A Peierls distortion of the Hubbard model on a chain with 8-rings and five sites per cell at n = 1/5

Spin-½ electrons move on an infinite one-dimensional lattice with sites A, B, C, D and E in each cell. Each cell's bonds, with the far end's cell offset in brackets, are of four types:
  α: A–E, B–D
  β: B–C, C–E
  γ: A–D(1)
  δ: B–E(1)
Coordination numbers are 2 for A, C and D, and 3 for B and E.

  H = −Σ_bonds t T_ij + Σ_sites U d_i,

with T_ij = Σ_σ (c†_iσ c_jσ + h.c.), n_i = n_i↑ + n_i↓ and d_i = n_i↑ n_i↓. Here t = 1 and U = 6. There are n = 1/5 electrons per site, or 1 per cell, and e is the ground-state energy per site. A static distortion multiplies t by 1 + u on A–E, and by 1 − u on B–D, at an elastic cost Ku² per site, with |u| ≤ 1. For which K does the minimum of Φ = e(u) + Ku² provably lie at u ≠ 0, and where?

Bounds on e, Φ and |u| are rounded outwards (lower ones down, upper ones up), and the limits on K down; a tiny safety margin can shift even round values. Gaps come from the printed numbers.

Lower bounds come from Anderson's argument. In a symmetry-averaged state equivalent terms have equal means, so one cell of H − μ Σ n_i has the same mean as any cluster operator h with the same total coefficient for each type of term. That mean is at least the lowest level of h over all particle numbers, or the sum of these if several clusters share h. The equivalent sites are A ~ D and B ~ E. At u ≠ 0 only the symmetries that keep the distortion count, so some types split. The coefficients are optimized on the sites A0 E0 B1 D1 (I) and B0 C0 E0 E1 (II), and then on A0 B1 C1 D1 A2 C2 E2 and A0 B0 C0 E0 A1 D1 E1, there with T_ij and S_i·S_j allowed on further pairs (S_i the spin at i), in 4 s a point. Sites are named by position, so B1 is site B of cell 1. Upper bounds are from matrix-product states of bond dimension up to 56. The gap between the two is given relative to the energy 0.4374 that the undistorted trial state gains over uncorrelated sites, filled at random so as to minimize just the on-site terms. These have energy 0.

At u = 0, with sites numbered from 1 as listed, the coefficients on four sites, at μ = −2.41, round to
  h on I = −2(T_12 + T_34)/2 − T_14 + 12(d_1 + d_4)/2 + 3(d_2 + d_3)/2 + 4.82(n_1 + n_4)/2 + 1.41(n_2 + n_3)/2.
  h on II = −0.65 T_12 − 1.35 T_23 − T_14 + 3 d_1 + 3 d_3 + 3 d_4 + 6 d_2 + 1.46 n_1 + 1.02 n_3 + 0.93 n_4 + 2.41 n_2.
With 0, 1, 2, … electrons the lowest levels are about 0.000, −0.003, 0.26, 1.27, 2.73, 5.92, 9.72, 17.91, 27.46 on I; 0.00, −0.068, 0.17, 1.33, 3.13, 7.24, 12.04, 17.76, 26.64 on II. The proved minima give e ≥ [−0.0029 − 0.0681 − 2.41]/5 = −0.4962. A separate certificate, not shown, has less rounded coefficients, and its own minima over all particle numbers give −0.4961.

At u = 0.5, the coefficients on four sites, at μ = −2.37, round to
  h on I = −1.5 T_12 − 0.5 T_34 − T_14 + 6 d_1 + 3 d_3 + 6 d_4 + 2 d_2 + 2.37 n_1 + 0.34 n_3 + 2.37 n_4 + 1.28 n_2.
  h on II = −T_12 − T_23 − T_14 + 3 d_1 + 6 d_2 + 2 d_3 + 2 d_4 + 2.03 n_1 + 2.37 n_2 + 0.51 n_3 + 0.58 n_4.
The levels are about 0.000, 0.0001, 0.25, 1.36, 3.65, 7.32, 11.91, 20.14, 29.72 on I; 0.00, −0.183, −0.09, 0.81, 2.35, 5.59, 9.22, 15.17, 23.98 on II. The proved minima give e ≥ [−0.0001 − 0.1828 − 2.37]/5 ≥ −0.5106.

The table's other lower bounds, including all those on 7 sites, come from separate certificates that are not shown. Unless stated otherwise, what follows uses the better lower bound in each row.
u | lower bound, 4 sites | lower bound, 7 sites | upper bound | gap
0 | −0.4961 | −0.4745 | −0.4374 | 8.5%
0.1 | −0.4966 | −0.4752 | – | –
0.2 | −0.4982 | −0.4768 | −0.4424 | 7.9%
0.3 | −0.5011 | −0.4797 | −0.4483 | 7.2%
0.4 | −0.5052 | −0.4840 | −0.4562 | 6.4%
0.5 | −0.5106 | −0.4896 | −0.4658 | 5.4%
0.6 | −0.5171 | −0.4965 | −0.4767 | 4.5%
0.8 | −0.5334 | −0.5142 | −0.5019 | 2.8%
1 | −0.5536 | −0.5365 | – | –

The lattice distorts if some trial state has Φ below the lower bound at u = 0:
  u = 0.2: −0.4424 is too high
  u = 0.3: −0.4483 is too high
  u = 0.4: −0.4562 is too high
  u = 0.5: −0.4658 is too high
  u = 0.6: (−0.4745 + 0.4767)/0.6² proves it for K < 0.006
  u = 0.8: (−0.4745 + 0.5019)/0.8² proves it for K < 0.042
So u ≠ 0 for every K < 0.042. The bound from four sites would reach K < 0.009. If the trial energy at u = 0 were exact, the limit would be 0.125.

A symmetry reverses u, and e is concave in u since H is linear in it. So between grid points e lies above the chords of the lower bounds. At K = 0.034 the best trial state has Φ ≤ −0.5019 + 0.034 × 0.8² ≤ −0.4801.
range of u | slope of the chord | Φ is at least | verdict
0 to 0.1 | −0.007 | −0.4749 | excluded
0.1 to 0.2 | −0.016 | −0.4755 | excluded
0.2 to 0.3 | −0.029 | −0.4767 | excluded
0.3 to 0.4 | −0.043 | −0.4786 | excluded
0.4 to 0.5 | −0.056 | −0.4811 | possible
0.5 to 0.6 | −0.069 | −0.4843 | possible
0.6 to 0.8 | −0.0885 | −0.4925 | possible
0.8 to 1 | −0.1115 | −0.5025 | possible
Solving for the crossings, and rounding outwards, leaves 0.45 ≤ |u| ≤ 1.

At K = 0.024, u = 0.8 gives Φ ≤ −0.4865, which leaves 0.56 ≤ |u| ≤ 1. At K = 0.07, u = 0.8 gives Φ ≤ −0.4571, which leaves every u. At K = 0.2, u = 0 gives Φ ≤ −0.4374, which leaves |u| ≤ 0.52.